Lower bounds from smaller clusters, for d p p̄ K⁻

Four point charges move in continuous three-dimensional space, with H = Σ pᵢ²/2mᵢ + Σᵢ<ⱼ qᵢqⱼ/rᵢⱼ and ħ = 1. Particles 1 to 4 are d, p, p̄, K⁻, with charges +1, +1, −1, −1 and masses 17.75, 8.88, 8.88, 4.672 in muon masses, so that energies are in muonic hartree. Only Coulomb forces act, and nothing decays. E is the bottom of the spectrum, at zero total momentum. Labels such as 13 name groups of particles. Bound E by splitting H.

Bounds are rounded outwards (lower ones down, upper ones up), with the hydrogen molecules' inverse masses and each ν in the sums over pairs rounded down. Gaps, and percentages of them, come from the printed numbers.

If H is split into pieces, E is at least the sum of their ground energies. An attraction −g/r with kinetic energy νk²/2, where the momentum k is conjugate to the separation, has the ground energy −g²/(2ν). An isolated pair has ν = 1/mᵢ + 1/mⱼ:
attracting pairs | g | ν | energy alone
13 | 1 | 1/17.75 + 1/8.88 | −2.959
14 | 1 | 1/17.75 + 1/4.672 | −1.849
23 | 1 | 1/8.88 + 1/8.88 | −2.22
24 | 1 | 1/8.88 + 1/4.672 | −1.531

Drop the repulsions (12, 34) and divide each particle's kinetic energy equally among its attractions. Rounded down, the pairs get ν₁₃ = 0.08447; ν₁₄ = 0.1351; ν₂₃ = 0.1126; ν₂₄ = 0.1633, so E ≥ −½[1/0.08447 + 1/0.1351 + 1/0.1126 + 1/0.1633] ≥ −17.123. Better, particle 1 gives 0.76 to 13 and 0.24 to 14; 2 gives 0.82 to 23 and 0.18 to 24; 3 gives 0.72 to 13 and 0.28 to 23; 4 gives 0.52 to 14 and 0.48 to 24. Then ν₁₃ = ν₂₃ = 0.1238; ν₁₄ = 0.1248; ν₂₄ = 0.1230, and E ≥ −½[2 × 1/0.1238 + 1/0.1248 + 1/0.1230] ≥ −16.149.

At zero total momentum p₁ can be eliminated, and any combination Σcₙpₙ with cⱼ − cᵢ = 1 (and c₁ = 0) is conjugate to the separation of i and j. A semidefinite program picks
k₁₃ = 0.52p₂ + p₃ + 0.32p₄, ν₁₃ = 0.1407
k₁₄ = 0.33p₂ + 0.18p₃ + p₄, ν₁₄ = 0.1848
k₂₃ = −0.66p₂ + 0.34p₃ − 0.19p₄, ν₂₃ = 0.1665
k₂₄ = −0.43p₂ − 0.1p₃ + 0.57p₄, ν₂₄ = 0.2
To three decimals, Σνk² is 0.168p₂² + 0.168p₃² + 0.27p₄² + 0.111p₂·p₃ + 0.113p₂·p₄ + 0.112p₃·p₄, and twice the kinetic energy is 0.169p₂² + 0.169p₃² + 0.27p₄² + 0.113p₂·p₃ + 0.113p₂·p₄ + 0.113p₃·p₄. Unrounded, the latter minus the former is positive semidefinite. So E ≥ −½[1/0.1407 + 1/0.1848 + 1/0.1665 + 1/0.2] ≥ −11.763.

A triple can also keep part of a repulsion. Each takes a positive part of the kinetic form, which fixes its three ν (rounded here, with their shares of the isolated values; the rest of each is spent in triples that lack that pair). Its energy is at least inf (hφ)/φ for its Hamiltonian h and any φ > 0 (Barta). Here log φ is a polynomial of 255 terms in compactified distances, and Bernstein expansions verify the infimum. With optimized shares:
134: potential −0.48/r₁₃ − 0.62/r₁₄ + 0.59/r₃₄, with ν₁₃ = 0.07917 (47%), ν₁₄ = 0.12532 (46%), ν₃₄ = 0.04703 (14%). Its pair 14 alone would have −1.534, and the triple is above −1.5460.
234: potential −0.33/r₂₃ − 0.5/r₂₄ + 0.41/r₃₄, with ν₂₃ = 0.07810 (35%), ν₂₄ = 0.13913 (43%), ν₃₄ = 0.01732 (5.3%). Its pair 24 alone would have −0.8984, and the triple is above −0.9037.
123: potential −0.52/r₁₃ − 0.67/r₂₃ + 0.66/r₁₂, with ν₁₃ = 0.08830 (52%), ν₂₃ = 0.13662 (61%), ν₁₂ = 0.01807 (11%). Its pair 23 alone would have −1.643, and the triple is above −1.6528.
124: potential −0.38/r₁₄ − 0.5/r₂₄ + 0.34/r₁₂, with ν₁₄ = 0.1265 (47%), ν₂₄ = 0.1620 (50%), ν₁₂ = 0.0076 (4.5%). Its pair 24 alone would have −0.7716, and the triple is above −0.9281.
So E ≥ −1.5460 − 0.9037 − 1.6528 − 0.9281 ≥ −5.031.

Alternatively, keep all six forces. At each distance R of its nuclei, a hydrogen molecule's electrons lie above the clamped curve W(R), which includes 1/R and is bounded below separately. Let −ε(s) be the resulting lower bound on the nuclear motion sk²/2 + W, so that ε(0) = 1.1746. Let 3 and 4 play the molecule's electrons, with an inverse mass of at least a = 0.1126, and keep only the relative motion of 1 and 2, whose inverse masses, rounded down, add up to ν = 0.16893. Scaling gives s = ν/a ≥ 1.5, and E ≥ −ε/a = −1.0118/0.1126 ≥ −8.986. Better, give a share θ of the whole potential to this molecule, with a = 0.1126, and the rest to a second, of opposite charges, in which 1 and 2 play the electrons, with inverse mass b = 0.05633. What is left lets the nuclei vibrate with s = (0.16893 − 2b)/a ≥ 0.49 and (0.3266 − 2a)/b ≥ 1.8. So E ≥ −1.0202θ²/a − 1.0118(1 − θ)²/b, whose maximum, near θ = 0.665, is at least −6.023. The value ε = 1.0118 isn't set by the well, but is all that is proved about W beyond R = 170.

From above, 200 correlated Gaussians give E ≤ −4.513, in ball arithmetic. Relative to that energy:
pieces | E ≥ | gap | seconds
pairs, equal shares | −17.123 | 279% | –
pairs, tuned shares | −16.149 | 258% | –
pairs, mixed momenta | −11.763 | 161% | 0.06
triples | −5.031 | 11% | 82
one hydrogen molecule | −8.986 | 99% | –
two hydrogen molecules | −6.023 | 33% | –
Thus −5.031 ≤ E ≤ −4.513, from the row for triples. Triples close 93% of the gap that pairs leave.

The rest is uncertified. The triples' own trial energies add up to −5.000, so up to about 6.0% of their gap comes from bounding them, and the rest from the splitting. With the repulsions dropped, the best triples would give about −11.4. In the Gaussian state the repulsion is 1.50 (12) and 1.42 (34), or 40% of the pairs' gap of 7.250. Each triple's mean in that state exceeds its bound. The last column is the loss, relative to |E|, of the best splitting without that triple and its copies.
triple | mean | excess, over all copies | loss without it
134 | −1.3917 | 0.1543 | 20%
234 | −0.7777 | 0.1260 | 14%
123 | −1.5421 | 0.1107 | 32%
124 | −0.8017 | 0.1264 | 15%

The relaxations' optimal ⟨1/r⟩, beside the Gaussian state's:
pairs | coupling | pairs' optimum | triples' optimum | Gaussians
12 | +1 | dropped | 1.8 | 1.50
13 | −1 | 7.11 | 4.6 | 5.42
14 | −1 | 5.41 | 2.9 | 1.73
23 | −1 | 6.01 | 3.1 | 1.89
24 | −1 | 5.00 | 2.8 | 2.91
34 | +1 | dropped | 1.5 | 1.42